Metropolis dynamics of an Ising chain with a three-spin coupling

Each site of an infinite chain has a spin + or −. A configuration's weight has a factor 3/2 for each triple of consecutive spins whose product is +, 2 for each pair of equal neighbours and 2 for each + spin. Each site flips at the rate min(1, new weight/old weight). Bound the generator's gap Δ in equilibrium.

All bounds are rounded outwards (lower ones down, upper ones up), and the certificate's g − Σa is rounded down. The percentage width comes from the printed bounds, as does the percentage after “at least”, which is rounded down.

Minus the generator is H = Σhᵢ, where hᵢ flips site i (the dot), and is a projector times the sum g of its two rates:
context | + → − | − → + | g
++·++ | 1/27 | 1 | 28/27
++·+− −+·++ | 1/12 | 1 | 13/12
++·−+ +−·++ −+·−− −−·+− | 3/4 | 1 | 7/4
++·−− −−·++ | 1/3 | 1 | 4/3
+−·+− −+·−+ | 1 | 16/27 | 43/27
+−·−+ | 1 | 1/3 | 4/3
+−·−− −−·−+ | 1 | 3/4 | 7/4
−+·+− | 3/16 | 1 | 19/16
−−·−− | 16/27 | 1 | 43/27

Path coupling gives Δ ≥ κ if a one-site difference between two copies always heals faster, by κ, than it spreads. It spreads to a neighbour at the difference of that neighbour's two flip rates. The worst contexts, one for each net rate:
context | healing rate | spreading rates at offsets −2,−1,1,2 | net
+−++·+−−+ | 13/12 | 1/4, 11/12, 2/3, 11/27 | −125/108
+−++·++−+ | 28/27 | 1/4, 11/12, 11/12, 1/4 | −35/27
+−−+·++−− | 13/12 | 11/27, 2/3, 11/12, 5/12 | −143/108
+−++·++−− | 28/27 | 1/4, 11/12, 11/12, 5/12 | −79/54
−−++·++−− | 28/27 | 5/12, 11/12, 11/12, 5/12 | −44/27
So it fails.

On 2 free sites (in parentheses) between fixed ones, the slowest blocks of H are
++(++,+−,−+,−−)++: [[8,−4,−4,0], [−108,189,0,−81], [−108,0,189,−81], [0,−108,−108,216]]/108, characteristic polynomial x(4x − 7)(108x² − 413x + 238), eigenvalues 0, 0.707, 7/4, 3.12
++(++,+−,−+,−−)+− (and 1 more with this spectrum): [[13,−9,−4,0], [−108,189,0,−81], [−108,0,216,−108], [0,−108,−64,172]]/108, eigenvalues 0, 0.651, 1.89, 2.92
++(++,+−,−+,−−)−− (and 1 more with this spectrum): [[5,−4,−1,0], [−12,16,0,−4], [−12,0,24,−12], [0,−12,−9,21]]/12, characteristic polynomial x(144x³ − 792x² + 1313x − 660), eigenvalues 0, 0.971, 1.63, 2.90
−+(++,+−,−+,−−)+−: [[18,−9,−9,0], [−108,216,0,−108], [−108,0,216,−108], [0,−64,−64,128]]/108, characteristic polynomial x(x − 2)(162x² − 543x + 251), eigenvalues 0, 0.554, 2, 2.80

On 3 free sites, the slowest blocks of H are
++(+++,++−,+−+,+−−,−++,−+−,−−+,−−−)+− (and 1 more with this spectrum): [[68,−36,−16,0,−16,0,0,0], [−432,792,0,−324,0,−36,0,0], [−432,0,1188,−432,0,0,−324,0], [0,−432,−256,832,0,0,0,−144], [−432,0,0,0,837,−81,−324,0], [0,−432,0,0,−432,1296,0,−432], [0,0,−432,0,−432,0,1188,−324], [0,0,0,−432,0,−144,−432,1008]]/432, eigenvalues 0, 0.567, 1.19, 2.02, 2.28, …
−+(+++,++−,+−+,+−−,−++,−+−,−−+,−−−)+−: [[88,−36,−16,0,−36,0,0,0], [−432,837,0,−324,0,−81,0,0], [−432,0,1296,−432,0,0,−432,0], [0,−432,−256,1012,0,0,0,−324], [−432,0,0,0,837,−81,−324,0], [0,−432,0,0,−432,1296,0,−432], [0,0,−256,0,−432,0,1012,−324], [0,0,0,−432,0,−144,−432,1008]]/432, eigenvalues 0, 0.536, 1.25, 2.04, 2.45, …

A short certificate, checked exactly, is M = 0.5{h₁,h₂} + 0.5{h₂,h₃} + {h₁,h₃} + ΣᵢΣ_P aᵢ(P) g(P) Pᵢ ≥ 0, where h = Σg(P) P, with one projector P for each context:
context | g | a₁, a₂, a₃ | g − Σa
++·++ | 28/27 | 0.07, 0.5, 0.06 | 0.407
++·+− | 13/12 | 0.05, 0.38, 0.25 | 0.403
++·−+ | 7/4 | 0.6, 0.5, 0.25 | 0.4
++·−− | 4/3 | 0.3, 0.45, 0.18 | 0.403
+−·++ | 7/4 | 0.22, 0.5, 0.63 | 0.4
+−·+− | 43/27 | 0.25, 0.3, 0.64 | 0.402
+−·−+ | 4/3 | 0.4, 0.2, 0.33 | 0.403
+−·−− | 7/4 | 0.4, 0.8, 0.15 | 0.4
−+·++ | 13/12 | 0.25, 0.38, 0.05 | 0.403
−+·+− | 19/16 | 0.26, 0.25, 0.27 | 0.4075
−+·−+ | 43/27 | 0.6, 0.3, 0.29 | 0.402
−+·−− | 7/4 | 0.5, 0.4, 0.45 | 0.4
−−·++ | 4/3 | 0.17, 0.44, 0.32 | 0.403
−−·+− | 7/4 | 0.4, 0.4, 0.55 | 0.4
−−·−+ | 7/4 | 0.2, 0.8, 0.35 | 0.4
−−·−− | 43/27 | 0.5, 0.2, 0.49 | 0.402
The anticommutators have total weight 1 at each distance up to 2, as in H², and farther terms commute and have products ≥ 0. So the translates of M add up to at most H² − 0.4H, and Δ ≥ 0.4.

The transfer matrix on ++, +−, −+, −− is [[12,2,0,0], [0,0,4,6], [8,3,0,0], [0,0,6,4]]/2. From 2x⁴ − 16x³ + 18x² + 5x + 50 = 0 its top eigenvalue is 6.452, with left vector (1, 0.1813, 0.1130, 0.1221) and right (1, 0.4519, 0.7250, 0.4886). Unrounded, these give P(+++) = 0.7601, P(++−) = 0.0572, P(+−+) = 0.0333, P(+−−) = 0.0337, P(−++) = 0.0572, P(−+−) = 0.0097, P(−−+) = 0.0337, P(−−−) = 0.0151.

Upper bounds. A test function Σₓe^(ikx)uₓ gives Δ ≤ f/S, its Dirichlet form over its variance, per site. Below, [w] is 1 where the string w occurs and 0 elsewhere. For u = [++] at k = 0, f sums probability × rate × |change|² over one direction of each move that contributes: +(−→+)+ 0.0333 × 1 × 4; ++(−→+)− 0.0288 × 1 × 1; −+(−→+)−+ 0.00337 × 16/27 × 1; −+(−→+)−− 0.00151 × 1 × 1; +−(−→+)++ 0.0199 × 1 × 1; +−(−→+)+− 0.00337 × 16/27 × 1; −−(−→+)+ 0.0104 × 1 × 1. S is the Fourier sum of the covariances at all distances, and both come from unrounded values. The best few distinct bounds from each length of string, with k the best multiple of π/2 or π/3 for each u:
u | mean | covariance at distance 0, 1, … | k | S | f | Δ ≤
spin | 0.769 | 0.409, 0.142, 0.0457 | 0 | 0.850 | 0.426 | 0.502
[++] | 0.817 | 0.149, 0.0921, 0.0388 | 0 | 0.457 | 0.198 | 0.434
[+−] | 0.0670 | 0.0625, −0.00448, 0.000343 | 0 | 0.0565 | 0.0420 | 0.744
[+++] | 0.760 | 0.182, 0.129, 0.0796 | 0 | 0.706 | 0.310 | 0.440
[++−] | 0.0572 | 0.0540, −0.00328, −0.00328 | 0 | 0.03603 | 0.03206 | 0.890
[++++] | 0.707 | 0.207, 0.158, 0.112, 0.0689 | 0 | 0.9759 | 0.4507 | 0.462
Optimizing u on 3, 4, 5, 7, 9 sites (4, 8, 16, 64, 256 parameters, 0.4 s) gives Δ ≤ 0.4262, 0.42561, 0.42546, 0.42544, 0.42544 at k = 0.

Lower bounds. Let εₘ be the least nonzero level of m consecutive terms with the worst fixed boundary. Terms more than 2 apart commute, so their products are ≥ 0, and ‖h‖ ≤ 7/4. Squaring the block and adding its translates, as Knabe did, then gives Δ ≥ (mεₘ − 2² × 7/4)/(m − 2), which no length below makes positive. More flexibly, a semidefinite program makes Σᵢⱼhᵢhⱼ/(m − |i − j|) − γΣhᵢ/m + Y⊗1 − 1⊗Y ≥ 0 on the block, where Y acts on the excited states of m − 1 terms, within each class of strings that they connect. Over all translates Y cancels and only distant products are missing, so H² ≥ γH and Δ ≥ γ.
m | largest matrix | εₘ ≥ | that boundary | unknowns in Y | γ | seconds
3 | 8 | 0.5364 | −+…+− | 96 | 0.4164 | 0.06
4 | 16 | 0.5059 | −+…+− | 448 | 0.4225 | 0.1
5 | 32 | 0.4850 | −+…+− | 1920 | 0.42486 | 2
6 | 64 | 0.4729 | −+…+− | – | not run | 0.03
7 | 128 | 0.4641 | −+…+− | – | not run | 0.1
8 | 256 | 0.4576 | −+…+− | – | not run | 0.5

What mattered at m = 5. Each version of that inequality is limited by a worst block state (uncertified), whose products at distance 0, 1, … add up to about the best γ, in units of its energy. With Y = 0 it has 15, 23, 24, 23, 15% of its energy on successive terms, whereas Y forces equal shares.
version | % of its energy in the leading contexts | products by distance | γ
Y = 0 | ++·++: 35, ++·+−: 15, −+·++: 15, ++·−+: 11, the rest: 24 | 1.253, −0.917, −0.056, 0.002, 0.0003 | 0.282
no products beyond distance 2 | ++·++: 52, ++·−+: 9, +−·++: 9, ++·+−: 7, the rest: 23 | 1.227, −0.760, −0.048 | 0.4190
full | ++·++: 57, ++·−+: 9, +−·++: 9, ++·+−: 6, the rest: 19 | 1.215, −0.764, −0.028, 0.001, 0.001 | 0.42486

So 0.42486 ≤ Δ ≤ 0.42544, a width of 0.14% of the upper bound. The level ε₈ exceeds Δ by at least 7.5%.